The spinless Salpeter equation for two quarks of mass 1.6 GeV in a Song–Lin-type potential

In the continuum in three dimensions (ħ = c = 1, r in GeV⁻¹), H = 2√(p² + 2.56) + V(r), with V = −0.9/√r + 0.5√r. Bound the lowest level E for ℓ = 0, 1 and 2. Gaps are relative to the kinetic energy, without the rest mass.

Bounds are rounded outwards (lower ones down, upper ones up). Gaps and other percentages come from the printed numbers.

Two local substitutes for the root give lower bounds. One is Herbst's inequality, which in the sector ℓ is |p| ≥ C/r with C = 2Γ(ℓ/2 + 1)²/Γ(ℓ/2 + ½)². It's applied after √(p² + 2.56) ≥ s|p| + 1.6√(1 − s²) for any s in [0, 1]. The other uses that the square root is operator monotone: for any φ(r), 2.56 + p² ≥ M = 2.56 + φ′ + (2ℓ + 2)φ/r − φ², so H ≥ V + 2√M if M ≥ 0. From above, the root lies below each tangent (2.56 + p² + μ²)/(2μ), which gives a Schrödinger operator, and Ritz's method can take it exactly in momentum space. All bounds are proved in interval arithmetic. Brackets show the gap to the best bound on the other side.

For ℓ = 0, where the kinetic energy is about 0.387 (uncertified):
- With C = 2/π and s = 0.46, V + 0.92C/r ≥ 0.173, with its minimum at r ≈ 0.81, and the mass adds about 2.8413, so E ≥ 3.014 (110%).
- φ = 0.8 gives M = 1.6/r + 1.92 and E ≥ 3.330 (28%), tightest at r ≈ 1.3.
- φ = 1.34 − 2.015/(2 + r) gives M = 2.68/r + 0.7644 − 4.03/(r(2 + r)) + 5.4002/(2 + r) − 2.045225/(2 + r)² and E ≥ 3.4309 (1.9%), tightest at r ≈ 0.59 and 2.1.
- The best φ solves a Klein–Gordon problem: a validated node count shows 2.56 + p² ≥ max(3.4354 − V, 0)²/4, so E ≥ 3.4354 (0.79%).
- The nonrelativistic tangent μ = 1.6 adds 3.2 to the level of p²/1.6 + V, at most 0.27672, so E ≤ 3.4768 (11%).
- The tangent μ = 1.78 adds about 3.21820 to the level of p²/1.78 + V, at most 0.23951, so E ≤ 3.4578 (5.8%).
- The radial function e^(−0.86r) has ⟨V⟩ = −447√43 √π/34400 ≈ −0.15103 and ⟨p²⟩ = 0.7396, so Jensen's inequality would put its kinetic term below 3.63297. Its momentum density, ∝ p²/(p² + 0.7396)⁴, gives about 3.59608, so E ≤ 3.4451 (2.5%).
- Polynomials of 4, 6 and 8 terms times e^(−1.5r) give E ≤ 3.438445, 3.438443 and 3.438442 (1.8 s).
So 3.4354 ≤ E ≤ 3.438442, a gap of 0.79%. The last Ritz step gained under 0.1% of that.

For ℓ = 1, where the kinetic energy is about 0.378 (uncertified):
- With C = π/2 and s = 0.44, V + 0.88C/r ≥ 0.7615, with its minimum at r ≈ 2.1, and the mass adds about 2.8736, so E ≥ 3.635 (60%).
- φ = 0.8 gives M = 3.2/r + 1.92 and E ≥ 3.798 (17%), tightest at r ≈ 2.7.
- φ = 0.316 + 1.284r/(5 + r) gives M = 1.264/r + 2.460144 + 6.42/(5 + r) − 0.811488r/(5 + r) − 1.284r/(5 + r)² − 1.648656r²/(5 + r)² and E ≥ 3.8603 (0.66%), tightest at r ≈ 2.1 and 4.4.
- The best φ gives E ≥ 3.86206 (0.20%).
- The nonrelativistic tangent μ = 1.6 adds 3.2 to the level of p²/1.6 + V, at most 0.692397, so E ≤ 3.89240 (8.0%).
- The tangent μ = 1.79 adds about 3.220168 to the level of p²/1.79 + V, at most 0.652960, so E ≤ 3.87313 (2.9%).
- The radial function r e^(−0.83r) has ⟨V⟩ ≈ 0.284381 and ⟨p²⟩ = 0.6889, so Jensen's inequality would put its kinetic term below 3.604942. Its momentum density, ∝ p⁴/(p² + 0.6889)⁶, gives about 3.586141, so E ≤ 3.87053 (2.2%).
- Polynomials of 4, 6 and 8 terms times r e^(−1.5r) give E ≤ 3.8628297, 3.8627974 and 3.8627974 (1.9 s).
So 3.86206 ≤ E ≤ 3.8627974, a gap of 0.20%. The last Ritz step gained under 0.1% of that.

For ℓ = 2, where the kinetic energy is about 0.393 (uncertified):
- With C = 8/π and s = 0.45, V + 0.9C/r ≥ 1.1073, with its minimum at r ≈ 3.3, and the mass adds about 2.85769, so E ≥ 3.964 (42%).
- φ = 0.8 gives M = 4.8/r + 1.92 and E ≥ 4.081 (12%), tightest at r ≈ 3.7.
- φ = 1.53 − 6.58/(5 + r) gives M = 9.18/r + 0.2191 − 39.48/(r(5 + r)) + 20.1348/(5 + r) − 36.7164/(5 + r)² and E ≥ 4.1282 (0.35%), tightest at r ≈ 1.8 and 4.6.
- The best φ gives E ≥ 4.12922 (0.095%).
- The nonrelativistic tangent μ = 1.6 adds 3.2 to the level of p²/1.6 + V, at most 0.958455, so E ≤ 4.15846 (7.4%).
- The tangent μ = 1.79 adds about 3.220168 to the level of p²/1.79 + V, at most 0.917102, so E ≤ 4.13727 (2.0%).
- The radial function r² e^(−0.84r) has ⟨V⟩ ≈ 0.536145 and ⟨p²⟩ = 0.7056, so Jensen's inequality would put its kinetic term below 3.614195. Its momentum density, ∝ p⁶/(p² + 0.7056)⁸, gives about 3.600736, so E ≤ 4.13689 (2.0%).
- Polynomials of 4, 6 and 8 terms times r² e^(−1.2r) give E ≤ 4.1296251, 4.1295949 and 4.1295948 (2.0 s).
So 4.12922 ≤ E ≤ 4.1295948, a gap of 0.095%. The last Ritz step gained under 0.1% of that.

The step from ℓ = 0 to ℓ = 1 is therefore between 0.4236 and 0.4274 GeV.